Temple's bound for H₈⁷⁺ as a piece of the simple cubic lattice

Nuclei 1–8, each of charge 1, are fixed at (0,0,0), (0,0,1), (0,1,0), (1,0,1), (1,1,0), (1,1,1), (1,2,0) and (2,1,1), in units of 1.5. An electron in ℝ³, at distances r₁, …, r₈ from them, has H = −½Δ − 1/r₁ − … − 1/r₈ in atomic units. We enclose its ground energy E from a trial function's mean ⟨H⟩ and variance σ².

Bounds are rounded outwards (lower ones down, upper ones up), and gaps come from the printed numbers. Each basis's ⟨H⟩ and Eckart's numerator are rounded up, and ρ and Eckart's denominator down.

The point group C₂ makes the sites within {1,2}, {3,4}, {5,6} and {7,8} equivalent. The distances, which the sums use unrounded, are
site | to 1 | to 2 | to 3 | to 4 | to 5 | to 6 | to 7 | to 8 | others' charge/distance, summed | ⟨H⟩ in its 1s orbital
1 | 0 | 1.5 | 1.5 | 2.12 | 2.12 | 2.60 | 3.35 | 3.67 | 3.23 | −3.51
3 | 1.5 | 2.12 | 0 | 2.60 | 1.5 | 2.12 | 2.12 | 3.35 | 3.43 | −3.69
5 | 2.12 | 2.60 | 1.5 | 2.12 | 0 | 1.5 | 1.5 | 2.12 | 3.80 | −3.98
7 | 3.35 | 3.67 | 2.12 | 3.35 | 1.5 | 2.12 | 0 | 2.60 | 2.86 | −3.23

The ground state has no node, so the group leaves it unchanged, and all trial functions below are invariant too. If ρ is at most the next level of that symmetry, then ⟨(H−E)(H−ρ)⟩ ≥ 0, so E ≥ ⟨H⟩ − σ²/(ρ − ⟨H⟩) once ⟨H⟩ < ρ. Birman–Schwinger with N Sturmian shells on each of the 8 sites and a bounded tail certifies these floors under the first three such levels:
N | lowest | second | third | time
2 | −5.89 | −5.72 | −5.54 | 20 ms
4 | −4.65 | −4.00 | −3.32 | 40 ms
6 | −4.59 | −3.86 | −3.05 | 0.1 s
8 | −4.58 | −3.84 | −3.02 | 0.8 s
9 | −4.576 | −3.831 | −3.010 | 1.5 s
So take ρ = −3.84.

As a first trial function u, add up
3e^(−1.5rᵢ²) for i = 1,2;
5e^(−1.5rᵢ²) for i = 3,4;
2e^(−0.2rᵢ²) + 10e^(−1.5rᵢ²) for i = 5,6;
−e^(−0.2rᵢ²) + 2e^(−1.5rᵢ²) for i = 7,8.
With T = −½Δ and V = T − H, normalized u has ⟨T⟩ = 0.859, ⟨V⟩ = 5.249, ‖Tu‖² = 2.32, 2⟨Tu,Vu⟩ = 11.30 and ⟨V²⟩ = 29.52. So ⟨H⟩ is in [−4.390, −4.389] and σ² = ‖Hu‖² − ⟨H⟩² ≈ 2.32 − 11.30 + 29.52 − 19.27, from unrounded integrals, is at most 1.28, which gives E ≥ −4.390 − 1.28/0.549 ≥ −6.73.

Now give each site Gaussians with exponents 0.04×2.5ʲ, j = 0–31 for s, 1–10 for p, 1–6 for d and 2–4 for f, and keep their combinations of that symmetry; the interval integrals take 25 s. Temple uses the Ritz vector, and Lehmann's bound is Temple's maximized over the basis, which grows in j or in angular momentum, whichever gives the smaller σ². The split is the percentage of σ² within 0.1 of a site, from 0.1 to 1, and beyond 1 (uncertified).
basis | size | ⟨H⟩ | σ² ≤ | split | Temple | Lehmann | its gap/(−E)
s, j≤3 | 16 | −4.452 | 0.904 | 34/52/14 | −5.93 | −5.86 | 31%
s, j≤6 | 28 | −4.497 | 0.554 | 55/30/15 | −5.35 | −5.27 | 17%
s, j≤10 | 44 | −4.499 | 0.283 | 24/45/31 | −4.93 | −4.88 | 8.3%
sp, j≤10 | 164 | −4.5690 | 0.0746 | 80/11/9 | −4.672 | −4.666 | 2.1%
sp, j≤15 | 184 | −4.5690 | 0.0209 | 30/39/31 | −4.598 | −4.591 | 0.48%
spd, j≤15 | 304 | −4.57164 | 0.00699 | 88/6/6 | −4.5812 | −4.5810 | 0.20%
spd, j≤20 | 324 | −4.57164 | 0.00146 | 43/27/30 | −4.5737 | −4.5735 | 0.041%
spdf, j≤20 | 408 | −4.571733 | 0.000670 | 94/4/2 | −4.57265 | −4.57264 | 0.020%
spdf, j≤25 | 428 | −4.571733 | 0.000110 | 61/26/13 | −4.57189 | −4.57188 | 0.0032%
spdf, j≤31 | 452 | −4.5717335 | 4.96×10⁻⁵ | 14/58/28 | −4.571802 | −4.571795 | 0.0013%
In the last row Temple's bound is 4.96×10⁻⁵/0.732 ≈ 6.8×10⁻⁵ under ⟨H⟩, and beats the Sturmian floor −4.576.

Raising the top exponent from 3.6×10⁶ to 3.6×10⁸ divides σ² by 6.1 and lifts Temple's bound by 0.00076, while the unrounded ⟨H⟩ moves by less than 10⁻⁹. A missing cusp costs variance in proportion to (charge × ψ)² at the site. The best ψ has |ψ| = 0.19 at {1,2}, |ψ| = 0.28 at {3,4}, |ψ| = 0.46 at {5,6} and |ψ| = 0.12 at {7,8}, which, counting every site, predicts shares of 11%, 23%, 62% and 4%; within 0.1 of the sites, the row spdf, j≤20 has 11%, 23%, 62% and 4%.

Leaving out some of the 452 functions moves the two unrounded bounds as follows:
left out | ⟨H⟩ rises by | Lehmann falls by
j>10 | 5.9×10⁻⁶ | 0.078
exponents up to 0.1 | 2.0×10⁻⁷ | 2.7×10⁻⁶
p | 0.0011 | 0.021
d | 0.0011 | 0.0050
f | 9.3×10⁻⁵ | 0.00084
those on {1,2} | 0.0038 | 0.0041
those on {3,4} | 0.0068 | 0.037
those on {5,6} | 0.023 | 0.047
those on {7,8} | 0.0012 | 0.0048

The second level's floor from N = 2, −5.72, is under E itself and can't serve as ρ. With ρ = −4 from N = 4, Temple's last gap would be 8.7×10⁻⁵ in place of 6.8×10⁻⁵. Lehmann's method with two levels under ρ = −3.01 gives E ≥ −4.571763. Its floor for the second level of this symmetry, with the second Ritz value, puts that level in [−3.823162, −3.823098], which is [0.748571, 0.748665] above E. By Eckart's inequality, at most (⟨H⟩ − E)/(ρ − E) ≤ 3.0×10⁻⁵/0.731 ≤ 4.2×10⁻⁵ of the last Ritz vector's squared norm lies outside the true state. Altogether −4.571763 ≤ E ≤ −4.5717335.